How a Zeeman field on B polarizes the rest of HBN⁻

HBN⁻ is linear, in the order H–B–N along z. It has B–H = 1.20 Å and B–N = 1.26 Å. Ĥ is the Coulomb Hamiltonian of 10 electrons (4 more are frozen) in 9 orbitals: 3σ² 4σ² 5σ² 1π⁴ of Hartree–Fock (RHF) in aug-cc-pVDZ, and the 4 virtual combinations closest to the STO-3G space. Its rounded integrals define a finite-basis problem, not the continuum one. Energies are in Eh, with totals counted from E(RHF) = −79.688 Eh. The Fock levels are 3σ −0.774 (66% on N), 4σ −0.381 (51% on H), 5σ −0.215 (89% on N), 1π −0.117 (62% on N), 2π 0.608 (62% on B), 6σ 0.738 (56% on B) and 7σ 1.434 (58% on B). Percentages are uncertified weights of orbitals on atoms and, below, of vectors in excitations i → a of the RHF determinant (only the largest are listed).

ψ is the lowest of 1436 ¹A₁ states (in C₂v), with energy E₀. Let O_b be the valence spin S_z on atom b, in Löwdin-orthogonalized projections of the valence STO-3G functions. Adding −εO_a to Ĥ, where a is B, changes ⟨O_b⟩ by εR_b to first order. Bound R_b, first when b is N. Bounds are rounded outwards. Widths are taken from the printed bounds; other table entries, intermediate steps and diagnostics use unrounded values.

As an exception, the self-response's ratio to the uncoupled one comes from the printed numbers. Its range is rounded outwards.

R_b = 2⟨f|K⁻¹|g⟩, where K = Ĥ − E₀, and f and g are O_aψ and O_bψ, both triplets. An untimed diagonalization, then verified, supplies ψ and the gap in K ⪰ Δ for each symmetry in which f has a part:
symmetry | states | lowest state | Δ | f consists of | ‖f‖ | ‖g‖ | ⟨f, g⟩
³A₁ | 1880 | 94% 1π → 2π | 0.279 | 50% 1π → 2π and 19% 4σ → 6σ | 0.7868 | 0.6753 | −0.4646

For any x and y, with residuals r = f − Kx and s = g − Ky, J = ⟨f, y⟩ + ⟨x, s⟩ is off by ⟨r|K⁻¹|s⟩. As ‖2K⁻¹ − 1/Δ‖ ≤ 1/Δ, R_b lies in 2J + (⟨r, s⟩ ± ‖r‖‖s‖)/Δ (Barnsley–Robinson). With x = y = 0 this is (−0.4646 ± 0.7868×0.6753)/0.279 ≈ [−3.57, 0.24]. Taking x = f/ω, with f's mean excitation energy ω = 0.543, and y likewise, gives −1.7925 + (−0.3692 ± 0.6263×0.6255)/0.279 ≈ [−4.52, −1.71]. Later rows make J stationary in larger spaces: the span of O_cψ over all atoms c, or excitations of the determinant. Widths are relative to the uncertified R_b = −2.76.
x and y | dimension | ms | 2J | centre shift | ± | R_b | relative width | R_a
x = y = 0 | 0 | 10 | 0 | −1.665 | 1.904 | [−3.57, 0.24] | 138% | [0.00, 4.44]
x ∝ f, y ∝ g | 1 | 18 | −1.793 | −1.323 | 1.404 | [−4.52, −1.71] | 102% | [2.27, 5.10]
span of all O_cψ | 2 | 16 | −1.787 | −1.405 | 1.446 | [−4.64, −1.74] | 105% | [2.29, 5.29]
singles | 8 | 35 | −2.105 | −1.923 | 2.077 | [−6.11, −1.95] | 151% | [2.54, 7.27]
up to doubles | 73 | 36 | −2.152 | −1.793 | 1.941 | [−5.89, −2.00] | 141% | [2.59, 7.05]
up to triples | 373 | 37 | −2.725 | −0.19 | 0.208 | [−3.13, −2.70] | 16% | [3.29, 3.77]
up to quadruples | 972 | 82 | −2.742 | −0.099 | 0.11 | [−2.96, −2.73] | 8.3% | [3.30, 3.59]
up to quintuples | 1568 | 190 | −2.75771 | −0.00317 | 0.0038 | [−2.7647, −2.7570] | 0.28% | [3.329, 3.340]

For all atoms, beside the uncertified sum over uncoupled RHF orbitals:
b | bonds from B | ⟨f, g⟩ | uncoupled | x ∝ f, y ∝ g | span of all O_cψ | up to quintuples | first of all the trial spaces to fix the sign
B | 0 | 0.6191 | 0.981 | [2.27, 5.10] | [2.29, 5.29] | [3.329, 3.340] | x ∝ f, y ∝ g
H | 1 | −0.1545 | −0.200 | [−0.93, −0.23] | [−0.96, −0.24] | [−0.5769, −0.5712] | x ∝ f, y ∝ g
N | 1 | −0.4646 | −0.781 | [−4.52, −1.71] | [−4.64, −1.74] | [−2.7647, −2.7570] | x ∝ f, y ∝ g

The signs provably alternate with the number of bonds. By the best bounds on R_a, the self-response is 3.39 to 3.41 times the uncoupled one.